Magnetization steps of spins 1/2 on a 20-site fragment of the kagome lattice

All 20 sites have spin s = 1/2. H = Σ J Sᵢ·Sⱼ over 30 bonds:
J = 1 on the path 4–5–…–9, the path 12–13–…–17, 1–4, 1–5, 2–6, 2–7, 3–8, 3–9, 5–10, 6–10, 7–11, 8–11, 10–13, 10–14, 11–15, 11–16, 12–18, 13–18, 14–19, 15–19, 16–20, 17–20
Bound the lowest energy E(S) of each total spin. With M the total Sᶻ, which M are provably the ground state's in H − hM?

Bounds on E(S) are rounded outwards (lower ones down, upper ones up). Gaps, steps and percentages come from the printed numbers.

The polarized state has E(10) = 30×0.25 = 7.5. A magnon Σ uᵢS⁻ᵢ lowers this by ε if εuᵢ = Σⱼ J sⱼ(uᵢ − uⱼ). Here Σⱼ J sⱼ is 1 on {1,2,3,4,9,12,17,18,19,20} and 2 on {5,6,7,8,10,11,13,14,15,16}. The largest ε is 3. Magnons are bosons whose hard cores and SᶻSᶻ repulsion (J > 0) only raise the energy, so E(10 − k) ≥ 7.5 − 3k, and ε is the saturation field. A mode with this ε has u = 1 on {6,11,14} and −1 on {7,10,15}, and 0 elsewhere.

For S = 6, split H − 1.5M into solvable pieces, whose minima add up to a lower bound. S(A) sums the spins on the sites A. M′ is a piece's own M:
  0.5 S(1,4,5)² − 1.5M′ is least at spin 1/2: 0.5×0.75 − 1.5×(1/2) = −0.375; likewise S(3,8,9)², S(12,13,18)² and S(16,17,20)²
  0.5 S(2,6,7)² − 1.5M′ is least at spin 1/2: 0.5×0.75 − 1.5×(1/2) = −0.375; likewise S(14,15,19)²
  0.5 S(5,6,10)² is least at spin 1/2: 0.5×0.75 = 0.375; likewise S(7,8,11)², S(10,13,14)² and S(11,15,16)²
The pieces' fields total 1.5 on 1…9, 12…20; 0 on 10, 11. The field missing on single spins costs at most 2×1.5×(1/2) = 1.5. Subtract the squares' s(s+1) terms, 11.25. The sum is −4×0.375 − 2×0.375 + 4×0.375 − 1.5 − 11.25 = −13.5, so at M = S, E(S) ≥ −13.5 + 1.5S.

A moment bound minimizes ⟨H⟩ requiring only ⟨O†O⟩ ≥ 0 for spin polynomials O of a given degree, and that S² acts as S(S+1) in the moments used. From degree 2 it also uses two facts about a sector's lowest state: ⟨[H, Sᵢ·Sⱼ×Sₖ]⟩ = 0, and ⟨[O, [H, O]]⟩ ≥ 0 for O = Σ c Sᵢ·Sⱼ. At S = 6 the sizes are 37 (<0.1 s) and 1674 (6 s) moments. Certified bounds on E(S), with the pieces retuned for each S:
S | multiplets | magnons ≥ | pieces ≥ | degree 1 ≥ | degree 2 ≥ | trial ≤
9 | 19 | 4.500 | 4.500 | −5.069 | 4.407 | 4.500
8 | 170 | 1.500 | 1.500 | −6.944 | 1.467 | 1.708
7 | 950 | −1.500 | −1.500 | −8.335 | −1.089 | −0.839
6 | 3705 | −4.500 | −4.500 | −9.281 | −3.296 | −3.167
5 | 10,659 | −7.500 | −6.000 | −10.031 | −4.926 | −4.539
4 | 23,256 | −10.500 | −7.500 | −10.602 | −6.128 | −5.828
3 | 38,760 | −13.500 | −7.500 | −10.994 | −6.859 | −6.422
2 | 48,450 | −16.500 | −7.500 | −11.207 | −7.273 | −6.913
1 | 41,990 | −19.500 | −7.500 | −11.251 | −7.453 | −7.256
0 | 16,796 | −22.500 | −7.500 | −11.251 | −7.501 | −7.499

Relative to the spectrum's width, about 7.5 + 7.499 = 14.999, the worst gaps to the trial energies are 100% for magnons (at S = 0), 11% for pieces (at S = 4), 64% for degree 1 (at S = 9) and 2.9% for degree 2 (at S = 3).

M = S is lowest wherever its trial energy − hS is below the lower bound − hS′ of every other spin S′. That proves these steps below saturation:
  M = 0 between h = 0 and −7.453 + 7.499 = 0.046
  M = 6 between h = −3.167 + 4.926 = 1.759 and −1.089 + 3.167 = 2.078
The widest of these, at 3/5 of the full M, spans 11% of the saturation field. The table leaves M = 1, 2, 3, 4, 5, 7, 8 and 9 undecided.